Counting the bound states of the Woods–Saxon well of radius 4

In the continuum in three dimensions, H = −∇² + V(r) (ħ = 1, mass ½), with V(r) = −5/(1 + e^(r − 4)). For E = 0, −1 and −2.6, limit the number N(ℓ) of levels below E with angular momentum ℓ, and the total Σ(2ℓ + 1)N(ℓ).

Limits and their constants are rounded outwards to the digits shown (lower ones down, upper ones up), before being turned into whole counts; bounds on q may have an extra margin. The tables' limits and the percentages come from the printed numbers.

In t = ln r, N(ℓ) counts the levels of −d²/dt² − q below −λ², where λ = ℓ + ½ and q = r²(E − V). At E = 0, q = 5r²/(1 + e^(r − 4)), which peaks at r ≈ 4.0. As q ≤ 40.01 ≤ 6.5², only ℓ ≤ 5 can count (Hardy). Each nodal interval needs its own share of ∫q₊^p dt, where q₊ = max(q, 0) (Bargmann for p = 1, otherwise Glaser–Martin–Grosse–Thirring):
∫q₊ dt ≈ 48.134, times 1/2, gives N ≤ 24.07/λ
∫q₊² dt ≈ 1265.6, times 3/16, gives N ≤ 237.3/λ³
∫q₊⁴ dt ≈ 1372600, times 945/8192, gives N ≤ 158400/λ⁷
∫√q₊ dt ≈ 12.064, times 2/π, gives N ≤ 7.69, as V is monotonic (Calogero–Cohn)
Solvable wells in t, with y ∝ r^b, give both limits. Morse's c + A(2y − y²) has ⌈(√A − √(λ² − c))/|b| − ½⌉ levels. Pöschl and Teller's c + Ay/(1 + y)² has ⌈(√(A + b²/4) − 2√(λ² − c))/b − ½⌉ levels. A negative count means none. Interval arithmetic proves:
(a) Aimed at ℓ = 4, y = (r/4)^(3/4) allows q ≥ −102.25 + 140(2y − y²), so N ≥ ⌈15.276 − 4√(λ² + 102.25)/3⌉.
(b) Aimed at ℓ = 0, y = (r/4.2)² allows q ≥ 39(2y − y²), so N ≥ ⌈2.622 − λ/2⌉.
(c) Aimed at ℓ = 4, y = (r/3.8)⁴ allows q ≤ 8.99 + 132y/(1 + y)², so N ≤ ⌈2.416 − √(λ² − 8.99)/2⌉ for λ² > 8.99.
(d) Aimed at ℓ = 0, y = (r/3.6)^(5/2) allows q ≤ 0.11 + 168y/(1 + y)², so N ≤ ⌈4.709 − 4√(λ² − 0.11)/5⌉.
The table has the three integral limits that depend on λ, which are to be rounded down, and the lettered ones, which are to be rounded up. Then come the range that all the limits prove, Calogero and Cohn's included, and the true N from a validated node count.
ℓ | p=1 | p=2 | p=4 | (a) | (b) | (c) | (d) | proved | N
0 | 48.2 | 1900 | 20300000 | 1.77 | 2.37 | none | 4.41 | 3–5 | 4
1 | 16.1 | 70.4 | 9280 | 1.64 | 1.87 | none | 3.54 | 2–4 | 3
2 | 9.63 | 15.2 | 260 | 1.38 | 1.37 | none | 2.73 | 2–3 | 2
3 | 6.88 | 5.54 | 24.7 | 1.008 | 0.87 | 1.52 | 1.93 | 2 | 2
4 | 5.35 | 2.61 | 4.24 | 0.51 | 0.37 | 0.74 | 1.12 | 1 | 1
5 | 4.38 | 1.43 | 1.05 | −0.08 | −0.13 | 0.12 | 0.32 | 0–1 | 1
The total, 57, is bracketed by 3 + 6 + 10 + 14 + 9 = 42 and 5 + 12 + 15 + 14 + 9 + 11 = 66. For ℓ ≤ 5, Bargmann alone allows 272, and all the integrals 127. Numerically, as λ rises from ½, N drops at λ ≈ 0.669, 2.242, 3.853 and 5.521. These have Σλ ≈ 12.285 and Σλ³ ≈ 237.06, which are 51% and 99.9% of their Lieb–Thirring limits, 24.07 and 237.3.

At E = −1, q = 5r²/(1 + e^(r − 4)) − r², which peaks at r ≈ 3.5 and vanishes at 5.39. As q ≤ 25.89 ≤ 5.5², only ℓ ≤ 4 can count. The integrals are about 26.438, 456.92, 209940 and 8.1348, so N ≤ 13.22/λ, 85.68/λ³, 24220/λ⁷ and 5.18.
(a) Aimed at ℓ = 3, y = (r/3.5)^(3/2) allows q ≥ −11.08 + 36(2y − y²), so N ≥ ⌈3.500 − 2√(λ² + 11.08)/3⌉.
(b) Aimed at ℓ = 0, y = (r/3.5)² allows q ≥ −0.01 + 24(2y − y²), so N ≥ ⌈1.949 − √(λ² + 0.01)/2⌉.
(c) Aimed at ℓ = 3, y = (r/3.3)⁴ allows q ≤ 5.01 + 88y/(1 + y)², so N ≤ ⌈1.898 − √(λ² − 5.01)/2⌉ for λ² > 5.01.
(d) Aimed at ℓ = 0, y = (r/2.7)³ allows q ≤ 0.19 + 136y/(1 + y)², so N ≤ ⌈3.420 − 2√(λ² − 0.19)/3⌉.
ℓ | p=1 | p=2 | p=4 | (a) | (b) | (c) | (d) | proved | N
0 | 26.5 | 686 | 3110000 | 1.25 | 1.69 | none | 3.26 | 2–4 | 2
1 | 8.82 | 25.4 | 1420 | 1.06 | 1.19 | none | 2.47 | 2–3 | 2
2 | 5.29 | 5.49 | 39.7 | 0.72 | 0.69 | 1.35 | 1.78 | 1–2 | 1
3 | 3.78 | 1.999 | 3.77 | 0.27 | 0.19 | 0.56 | 1.11 | 1 | 1
4 | 2.94 | 0.95 | 0.65 | −0.24 | −0.31 | −0.05 | 0.44 | 0 | 0
The total, 20, is bracketed by 2 + 6 + 5 + 7 = 20 and 4 + 9 + 10 + 7 = 30.

At E = −2.6, q = 5r²/(1 + e^(r − 4)) − 2.6r², which peaks at r ≈ 2.8 and vanishes at 3.92. As q ≤ 9.75 ≤ 3.5², only ℓ ≤ 2 can count. The integrals are about 9.3741, 60.357, 3906.1 and 4.7685, so N ≤ 4.688/λ, 11.32/λ³, 450.6/λ⁷ and 3.04.
(a) Aimed at ℓ = 0, y = (r/2.7)² allows q ≥ −0.04 + 8.6(2y − y²), so N ≥ ⌈0.966 − √(λ² + 0.04)/2⌉.
(b) Aimed at ℓ = 2, y = (r/2.7)⁴ allows q ≤ 2.08 + 31.2y/(1 + y)², so N ≤ ⌈0.984 − √(λ² − 2.08)/2⌉ for λ² > 2.08.
(c) Aimed at ℓ = 0, y = (r/2.3)³ allows q ≤ 0.14 + 44y/(1 + y)², so N ≤ ⌈1.767 − 2√(λ² − 0.14)/3⌉.
ℓ | p=1 | p=2 | p=4 | (a) | (b) | (c) | proved | N
0 | 9.38 | 90.6 | 57700 | 0.69 | none | 1.55 | 1–2 | 1
1 | 3.13 | 3.36 | 26.4 | 0.20 | 0.78 | 0.80 | 1 | 1
2 | 1.88 | 0.73 | 0.74 | −0.29 | −0.03 | 0.12 | 0 | 0
The total, 4, is bracketed by 1 + 3 = 4 and 2 + 3 = 5.